A band-filling lower bound for the Hubbard model on the triangular tube at n = 1

Spin-½ electrons move on an infinite one-dimensional lattice with sites A, B and C in each cell. Each cell's bonds, with the far end's cell offset in brackets, are of two types:
  α (legs): A–A(1), B–B(1), C–C(1), with t = 1
  β (rungs): A–B, A–C, B–C, with t = 2
Each site has four bonds.

  H = −Σ_bonds t T_ij + Σ_sites U d_i,

with T_ij = Σ_σ (c†_iσ c_jσ + h.c.), n_i = n_i↑ + n_i↓ and d_i = n_i↑ n_i↓. Here U = 8. There is n = 1 electron per site, and e is the ground-state energy per site. How well does Pauli's principle for the Hubbard operators bound e?

Bounds are rounded outwards (lower ones down, upper ones up). Gaps and percentages come from the printed numbers.

All sites are equivalent, so a ground state averaged over lattice symmetries and spin rotations has ⟨n_iσ⟩ = 1/2. Split c_σ into ξ_σ = c_σ(1 − n_−σ) and η_σ = c_σ n_−σ. Their mean anticommutators are 1/2 and 1/2, with no cross term. On a site Σ_σ η†η = 2d and ξ†η = 0, so for any μ and λ, H − μN is a quadratic form in (ξ, η). Each level ε of the hopping matrix gives it the block [[ε − μ, ε − λ], [ε − λ, ε − μ + 4]]. Since 0 ≤ A†A ≤ {A, A†} for any sum A of these operators, the matching block of occupations lies between 0 and diag(1/2, 1/2). Its least energy f is the sum of the negative eigenvalues of that diagonal matrix times the form's block. They solve E² − τE + D = 0, with τ the product's trace and D its determinant. With both spins,
  e ≥ μ + 2 avg f(ε),
where avg is the mean over the levels.

At wave number k the levels solve ε³ + (6 cos k)ε² − (6 − 6 cos 2k)ε + 16 − 18 cos k + 2 cos 3k = 0. Let w sum the products of t over the walks of j steps from A to each site. By j:
    1: 2 on B, C; 1 on A(−1), A(1). Σw² = 10.
    2: 10 on A; 4 on B(−1), C(−1), B, C, B(1), C(1); 1 on A(−2), A(2). Σw² = 198.
    3: 36 on B, C; 27 on A(−1), A(1); 16 on A; 12 on B(−1), C(−1), B(1), C(1); 6 on B(−2), C(−2), B(2), C(2); 1 on A(−3), A(3). Σw² = 5028.
    4: 198 on A; 128 on B, C; 120 on B(−1), C(−1), B(1), C(1); 64 on A(−1), A(1); 52 on A(−2), A(2); 24 on B(−2), C(−2), B(2), C(2); 8 on B(−3), C(−3), B(3), C(3); 1 on A(−4), A(4). Σw² = 145734.
    5: 892 on B, C; 730 on A(−1), A(1); 640 on A; 520 on 4 sites; 280 on 4 sites; 160 on A(−2), A(2); 85 on A(−3), A(3); 40 on 4 sites; 10 on 4 sites; 1 on A(−5), A(5). Σw² = 4534380.
    6: 5028 on A; 4104 on B, C; 3672 on 4 sites; 2880 on A(−1), A(1); 1935 on A(−2), A(2); 1440 on 4 sites; 540 on 4 sites; 320 on A(−3), A(3); 126 on A(−4), A(4); 60 on 4 sites; 12 on 4 sites; 1 on A(−6), A(6). Σw² = 146690332.
The moment M_j = avg ε^j is (−1)^j w at the start, and M_2j = Σw². These and longer walks give M_1 = 0, M_2 = 10, M_3 = −16, M_4 = 198, M_5 = −640, M_6 = 5028, M_7 = −22176 and M_8 = 145734.

A site's |t| add up to 6, so x = ε/6 lies in [−1, 1], and any polynomial p(x) ≤ f there gives a bound. It suffices that p ≤ 0, p ≤ τ and p² − τp + D ≥ 0, which exact root isolation confirms. The mean of x^j is M_j/6^j, shown rounded where it is long.
  μ = 2, λ = 0: τ = ε, D = −1, p = −2.406x² + 3x − 1.203, and 2 + 2(−1.203 − 2.406 × 5/18) gives e ≥ −1.7427.
  μ = 2.2, λ = 0.3: τ = ε − 0.2, D = 0.05ε − 1.0125, p = 1.147x⁴ − 0.172x³ − 3.228x² + 3.314x − 1.182, and 2.2 + 2(−1.182 − 3.228 × 5/18 − 0.172 × (−2/27) + 1.147 × 11/72) gives e ≥ −1.5814.
  μ = 2.3, λ = 0.4: τ = ε − 0.3, D = 0.05ε − 1.0175, p = −1.369x⁶ + 0.214x⁵ + 2.992x⁴ − 0.523x³ − 3.803x² + 3.486x − 1.191, and 2.3 + 2(−1.191 − 3.803 × 5/18 − 0.523 × (−2/27) + 2.992 × 11/72 + 0.214 × (−20/243) − 1.369 × 0.10777) gives e ≥ −1.5334.
For the last, with each entry rounded from its exact value:
ε | τ | D | roots | f | p
−6 | −6.300 | −1.318 | −6.503, 0.203 | −6.503 | −6.548
−4.5 | −4.800 | −1.243 | −5.046, 0.246 | −5.046 | −5.072
−3 | −3.300 | −1.168 | −3.622, 0.322 | −3.622 | −3.660
−1.5 | −1.800 | −1.093 | −2.279, 0.479 | −2.279 | −2.281
0 | −0.300 | −1.018 | −1.170, 0.870 | −1.170 | −1.191
1.5 | 1.200 | −0.943 | −0.541, 1.741 | −0.541 | −0.554
3 | 2.700 | −0.868 | −0.290, 2.990 | −0.290 | −0.292
4.5 | 4.200 | −0.793 | −0.181, 4.381 | −0.181 | −0.183
6 | 5.700 | −0.718 | −0.123, 5.823 | −0.123 | −0.194

Upper bounds come from trial states. Uncorrelated sites, filled at random so as to minimize just the on-site terms, have energy 0. A Hartree–Fock state in a doubled cell (local spins up to 0.40, hardly any net spin) gives e ≤ −0.8932. Matrix-product states of bond dimension 16, 40 and 100 give e ≤ −1.0430, −1.0804 and −1.0917. A gap is the distance from a lower bound to −1.0917, relative to the energy 1.0917 gained over the uncorrelated sites.

Higher degrees use longer walks:
highest degree allowed | μ | λ | lower bound | gap | seconds
2 | 2 | 0 | −1.7427 | 60% | 0.4
4 | 2.2 | 0.3 | −1.5814 | 45% | 0.2
6 | 2.3 | 0.4 | −1.5334 | 40% | 0.3
8 | 2.62 | 0.53 | −1.5065 | 38% | 0.3
12 | 2.56 | 0.5 | −1.5014 | 38% | 0.4
16 | 2.02 | 0.5 | −1.5010 | 37% | 1
24 | 2.36 | 0.5 | −1.5010 | 37% | 3

Bounding the two parts of H separately gives −2.6118 for the free band (at degree 24) and 0 for the on-site term, a gap of 139%. The table's last row closes 73% of that. With λ = μ, so that no multiple of ξ†η = 0 is added to H − μ Σ c†c, degree 24 gives −1.9709 in place of −1.5010.

Anderson's bound instead spreads one cell of H − μN over equivalent terms of an operator h on the sites A0 B0 C0 A1 B1 C1, numbered from 1, and takes its lowest level over all particle numbers. Sites are named by position, so B1 is site B of cell 1. The best weights, at μ = 5.25, round to
  h = −3(T_14 + T_25 + T_36)/3 − 6(T_12 + T_13 + T_23 + T_45 + T_46 + T_56)/6 + 24(d_1 + d_2 + d_3 + d_4 + d_5 + d_6)/6 − 15.75(n_1 + n_2 + n_3 + n_4 + n_5 + n_6)/6.
With 0, 1, 2, … electrons the lowest levels are about 0.00, −5.63, −10.82, −13.96, −16.83, −18.50, −19.540, −19.539, −19.27, −16.82, −14.25, −10.88, −7.50. The proved minimum gives e ≥ [−19.5399 + 5.25 × 3]/3 = −1.2633.
Below, n varies, and new upper bounds are from mean-field states.
n | separate parts | degree 24 | cluster | upper bound
1/4 | −1.3953 | −1.3712 | −1.4291 | −1.2671
1/2 | −2.3060 | −2.1182 | −2.0295 | −1.8014
3/4 | −2.6847 | −2.1267 | −1.9519 | −1.6141
1 | −2.6118 | −1.5010 | −1.2633 | −1.0917
The cluster beats the degree-24 bound at n = 1/2, 3/4 and 1.

Result: −1.2633 ≤ e ≤ −1.0917, a gap of 16%. The lower bound comes from the cluster, as worked above. The best mean-field energy found, −0.8932, is too high by 0.1985 to 0.3701.